Completing the square for LiH₇⁹⁺ as a centred hexagonal pyramid

Nucleus 1 (charge 1) is at (0,0,0); nuclei 2–7 (charge 1) are at height z = 0, 1 from the z axis, at azimuths 0°, 60°, …, 300°; nucleus 8 (charge 3) is at (0,0,0.8). They are held fixed. An electron in ℝ³, at distances r₁, …, r₈ from them, has H = −½Δ − 1/r₁ − … − 1/r₇ − 3/r₈ in atomic units. We bound its ground energy E from below by an inequality that holds point by point.

Bounds are rounded outwards (lower ones down, upper ones up). Gaps, and the percentages of them closed, come from the printed numbers.

For any real vector field F, ‖∇ψ + Fψ‖² ≥ 0 shows that E is at least the infimum of W = V + ½div F − ½|F|², V being H's potential. With unit vectors uᵢ pointing away from the nuclei, div uᵢ = 2/rᵢ. So F = u₁ + u₂ + u₃ + u₄ + u₅ + u₆ + u₇ + 3u₈ cancels V exactly, but reaches |F| = 10 far away and proves only E ≥ −50.

The point group C₆v makes the sites within {2–7} equivalent. The distances are
site | to 1 | to 2 | to 3 | to 4 | to 5 | to 6 | to 7 | to 8
1 | 0 | 1 | 1 | 1 | 1 | 1 | 1 | 0.8
2 | 1 | 0 | 1 | 1.73 | 2 | 1.73 | 1 | 1.28
8 | 0.8 | 1.28 | 1.28 | 1.28 | 1.28 | 1.28 | 1.28 | 0

Keep those cusps but let F = Σ fᵢuᵢ weaken with tᵢ = rᵢ/(rᵢ + 1). Then V + ½div F = Σ [(fᵢ − Zᵢ)/rᵢ + ½uᵢ·∇fᵢ], Zᵢ being the charges. Tuning the coefficients, and then searching among round ones nearby, gives
f₁ = 1 − 1.4t₁ + 0.2t₁² + t₁(t₂+t₃+t₄+t₅+t₆+t₇) + 7.9t₁t₈,
f₂ = 1 − 2.7t₂ − 5.9t₂² + 1.4t₂t₁ + 2.8t₂(t₃+t₇) + 0.3t₂(t₄+t₆) − 1.2t₂t₅ − 0.7t₂t₈,
f₈ = 3 − 2.3t₈ − 5.6t₈² + 4.3t₈t₁ + 0.4t₈(t₂+t₃+t₄+t₅+t₆+t₇),
and the others by symmetry. Far away every t is 1, so Σ fᵢ = 13.7 + 6×(−1.9) + 1.8 = 4.1 and W = −8.405. At some nearer points, in floating point, with W from the two rounded columns before it:
point | all tᵢ | all fᵢ | V + ½div F | ½F² | W
centroid | 0.09 0.50 0.50 0.50 0.50 0.50 0.50 0.41 | 1.44 −0.66 −0.66 −0.66 −0.66 −0.66 −0.66 1.76 | −10.087 | 0.252 | −10.339
midway 1–8 | 0.29 0.52 0.52 0.52 0.52 0.52 0.52 0.29 | 2.15 −0.54 −0.54 −0.54 −0.54 −0.54 −0.54 2.59 | −9.462 | 1.348 | −10.810
midway 1–2 | 0.33 0.33 0.46 0.57 0.60 0.57 0.46 0.49 | 2.83 0.23 −0.46 −0.85 −0.83 −0.85 −0.46 1.84 | −8.425 | 2.313 | −10.738
midway 2–3 | 0.46 0.33 0.33 0.57 0.64 0.64 0.57 0.54 | 3.81 0.24 0.24 −0.96 −0.90 −0.90 −0.96 1.87 | −7.514 | 3.196 | −10.710
midway 2–8 | 0.39 0.39 0.49 0.58 0.61 0.58 0.49 0.39 | 2.91 0.07 −0.44 −0.78 −0.79 −0.78 −0.44 2.39 | −8.052 | 2.616 | −10.668
At a nucleus W stays finite, but can depend on the direction of approach: −10.56 ± 0.45 at 1, −8.93 ± 1.56 at 2 and −9.83 ± 0.34 at 8. The lowest value that a search finds is −11.011, at the distances 0.91, 1.1, 1.4, 1.6, 1.6, 1.4, 1.1, 0.34 from the nuclei. Points prove nothing between them, so interval arithmetic covers space, up to symmetry, with about 70000 boxes, and proves W ≥ −11.02 in all of them and beyond. Hence E ≥ −11.02.

W is concave in the coefficients, so tuning them is a convex problem. The proved floors below come from unrounded coefficients, tuned with a penalty on their size and a margin far away to spare boxes; the last column is the optimum without those, on sample points and uncertified. If ten million boxes give no proof, the penalty is raised, and the table counts only the last try. Gaps are measured from the top of −10.756 ≤ E ≤ −10.732, which 17 Sturmian shells give in 2.1 s.
terms in fᵢ | coefficients | E ≥ | gap/(−E) | boxes | time | optimum
tᵢ | 3 | −14.3 | 33% | 3000 | 0.7 s | −14.2
up to tᵢ² | 6 | −13 | 21% | 10000 | 0.5 s | −12.9
up to tᵢ⁴ | 12 | −11.46 | 6.8% | 600000 | 2.1 s | −11.43
up to tᵢ², tᵢtⱼ | 15 | −10.9 | 1.6% | 600000 | 8.8 s | −10.86
up to tᵢ³, tᵢtⱼ | 18 | −10.85 | 1.1% | 700000 | 10 s | −10.85
up to tᵢ⁴, tᵢtⱼ, tᵢ²tⱼ, tᵢtⱼ² | 39 | −10.773 | 0.38% | 6000000 | 83 s | −10.757

From the optimum −12.9, two more powers of tᵢ close 68% of the gap, and the products tᵢtⱼ instead close 94%. Leaving out one product and its symmetric partners lowers the optimum −10.86 to −11.07 for t₁t₈ (0.8 apart), −10.92 for t₂t₈ (1.28 apart) and −10.91 for t₁t₂ (1 apart), but widens the fourth row's optimal gap by under a fifth for t₂t₃ (1 apart), t₂t₄ (1.73 apart) or t₂t₅ (2 apart).